Band minimum with Rashba spin–orbit coupling and a Zeeman term, in a square lattice with plane group p4mm

A spin-½ particle in the infinite plane has H = p² + 0.6 p₁σy − 0.6 p₂σx + 0.2 σz + V, where p₁ and p₂ are the components of −i∇ along ∇x and across it (on the side of ∇y), and

V = −0.5 C₁ + 0.5 C₂ − 0.2 C₃
C₁ = cos x + cos y
C₂ = cos 2x cos y + cos x cos 2y
C₃ = cos 3x + cos 3y

Lengths are in units of a/2π and energies of (2πħ/a)²/2m, for a square of side a. Reciprocal vectors G = (h, j) have integer entries, and |G|² = h² + j². Bound its least energy E₁ over all Bloch vectors.

Bounds are rounded outwards (lower ones down, upper ones up), and squared distances are rounded up. Percentages come from the printed numbers.

Term by term V ≥ −(0.5×2 + 0.5×2 + 0.2×2) = −2.4, and subdividing the cell proves V ≥ v = −1.28. First bound E₀, the least energy of p² + V, whose eigenfunction is positive and so fully symmetric.

function | t = p² | mean square
f₁ = 1 | 0 | 1
f₂ = cos x + cos y | 1 | 1
f₃ = cos x cos y | 2 | 1/4
f₄ = cos 2x + cos 2y | 4 | 1
f₅ = cos 2x cos y + cos x cos 2y | 5 | 1/2
f₆ = cos 2x cos 2y | 8 | 1/4
f₇ = cos 3x + cos 3y | 9 | 1
f₈ = cos 3x cos y + cos x cos 3y | 10 | 1/2
f₉ = cos 4x + cos 4y | 16 | 1

C₁f₁ = f₂
C₂f₁ = f₅
C₃f₁ = f₇
Vf₁ = −0.5 f₂ + 0.5 f₅ − 0.2 f₇
C₁f₂ = f₁ + 2 f₃ + (1/2) f₄
C₂f₂ = f₃ + (1/2) f₄ + f₆ + (1/2) f₈
C₃f₂ = (1/2) f₄ + f₈ + (1/2) f₉
Vf₂ = −0.5 f₁ − 0.5 f₃ − 0.1 f₄ + 0.5 f₆ + 0.05 f₈ − 0.1 f₉

Orthogonal to f₁ and f₂, p² + V ≥ t + v ≥ 2 − 1.28 = 0.72. So E = −0.25 is a lower bound if the Schur complement of p² + V − E on f₁ and f₂ is nonnegative. Each other function lowers that by at most the product of its couplings over t + v − E, which leaves [[a, b], [b, c]], with
a = 0.25 − 0.125/3.97 − 0.04/7.97 ≥ 0.2134
c = 1.25 − 0.0625/0.97 − 0.01/2.97 − 0.0625/6.97 − 0.00125/8.97 − 0.01/14.97 ≥ 1.1724
b = −0.5
As a > 0 and ac ≥ b², E₀ ≥ −0.25. From above, f₁ + u f₂ has energy (−u + u²)/(1 + u²), and u = 0.41 gives E₀ ≤ −0.207. More functions give −0.2360 ≤ E₀ ≤ −0.2359.

Without V the least energy is min [p² − √(0.36 p² + 0.04)] = −0.2, so E₁ ≥ −1.480. Multiplying the minimizing spinor plane wave by that eigenfunction gives E₁ ≤ E₀ − 0.2 ≤ −0.435. Completing squares, H = (p₁ + 0.3σy)² + (p₂ − 0.3σx)² − 0.18 + 0.2σz + V. A gauge field, even a matrix one, can't bring the kinetic energy below that of the spinor's modulus, so this diamagnetic inequality gives E₁ ≥ E₀ − 0.18 − 0.2 ≥ −0.616. Or give a share s of p² to the spin terms and the rest to V, and add the two parts' least energies. These rows include the best of s = 0.1, 0.2, …, 0.9:

s | spin part ≥ | lattice part ≥ | E₁ ≥
0.3 | −0.334 | −0.301 | −0.635
0.5 | −0.236 | −0.363 | −0.599
0.7 | −0.207 | −0.453 | −0.660

V's symmetries, with the spin turned to match and time reversed for each reflection, leave 1/8 of the zone, a triangle with corners Γ = (0, 0), X = (1/2, 0) and M = (1/2, 1/2). Keep 138 spinor waves, and use H ≥ p² − 0.6 |p| − 1.48 on the rest, with |p| ≥ |G| − max |k|, in a Schur complement at energy 0.5, to get a lower matrix. Cut the domain into cells, and let μ be the lower matrix's least eigenvalue at k, which is at most the lowest band there. For any point c, μ − |k − c|² is concave in k, so its least value at the corners bounds the whole cell. With rounded entries, eight triangles give E₁ ≥ −0.489:

corners | μ there | c | squared distance to c | least difference
Γ, (1/8, 0), (1/8, 1/8) | −0.481, −0.479, −0.477 | (0.05, 0.05) | 0.005, 0.009, 0.012 | −0.489
(1/8, 0), (1/4, 0), (1/8, 1/8) | −0.479, −0.473, −0.477 | (0.16, 0.05) | 0.004, 0.011, 0.007 | −0.484
(1/8, 1/8), (1/4, 0), (1/4, 1/4) | −0.477, −0.473, −0.463 | (0.21, 0.11) | 0.008, 0.014, 0.022 | −0.487
(1/4, 0), (3/8, 1/8), (1/4, 1/4) | −0.473, −0.460, −0.463 | (0.25, 0.11) | 0.013, 0.016, 0.020 | −0.486
(1/4, 0), X, (3/8, 1/8) | −0.473, −0.457, −0.460 | (0.34, 0) | 0.009, 0.026, 0.017 | −0.483
(1/4, 1/4), (3/8, 1/8), (1/2, 1/4) | −0.463, −0.460, −0.445 | (0.34, 0.23) | 0.009, 0.013, 0.026 | −0.473
(1/4, 1/4), (1/2, 1/4), M | −0.463, −0.445, −0.422 | (0.34, 0.33) | 0.015, 0.032, 0.055 | −0.478
(3/8, 1/8), X, (1/2, 1/4) | −0.460, −0.457, −0.445 | (0.46, 0.1) | 0.008, 0.012, 0.025 | −0.470

Ritz's value at Γ gives E₁ ≤ −0.480154. The slack is the distance to the best upper bound, as a share of E₀ − E₁ ≈ 0.244. Now bisect the worst cell repeatedly, each half keeping its parent's bound if that is better. Here the corner values and distances aren't rounded.

method | E₁ ≥ | slack | time
diamagnetic | −0.616 | 56% | –
sharing, s = 0.5 | −0.599 | 49% | –
one triangle | −0.578 | 40% | 32 ms
eight triangles | −0.4864 | 2.6% | 0.3 s
30 triangles | −0.48027 | 0.048% | 1.3 s
120 triangles | −0.480163 | 0.0037% | 4.1 s

So −0.480163 ≤ E₁ ≤ −0.480154. The spin terms gain between 1.22 and 1.23 times what they do without V. At other couplings:

spin–orbit terms times | E₀ − E₁ | without V | a near-best k
0.5 | [0.209, 0.210] | 0.200 | (0, 0)
1 | [0.244, 0.245] | 0.200 | (0, 0)
1.5 | [0.361, 0.362] | 0.252 | (0.44, 0.44)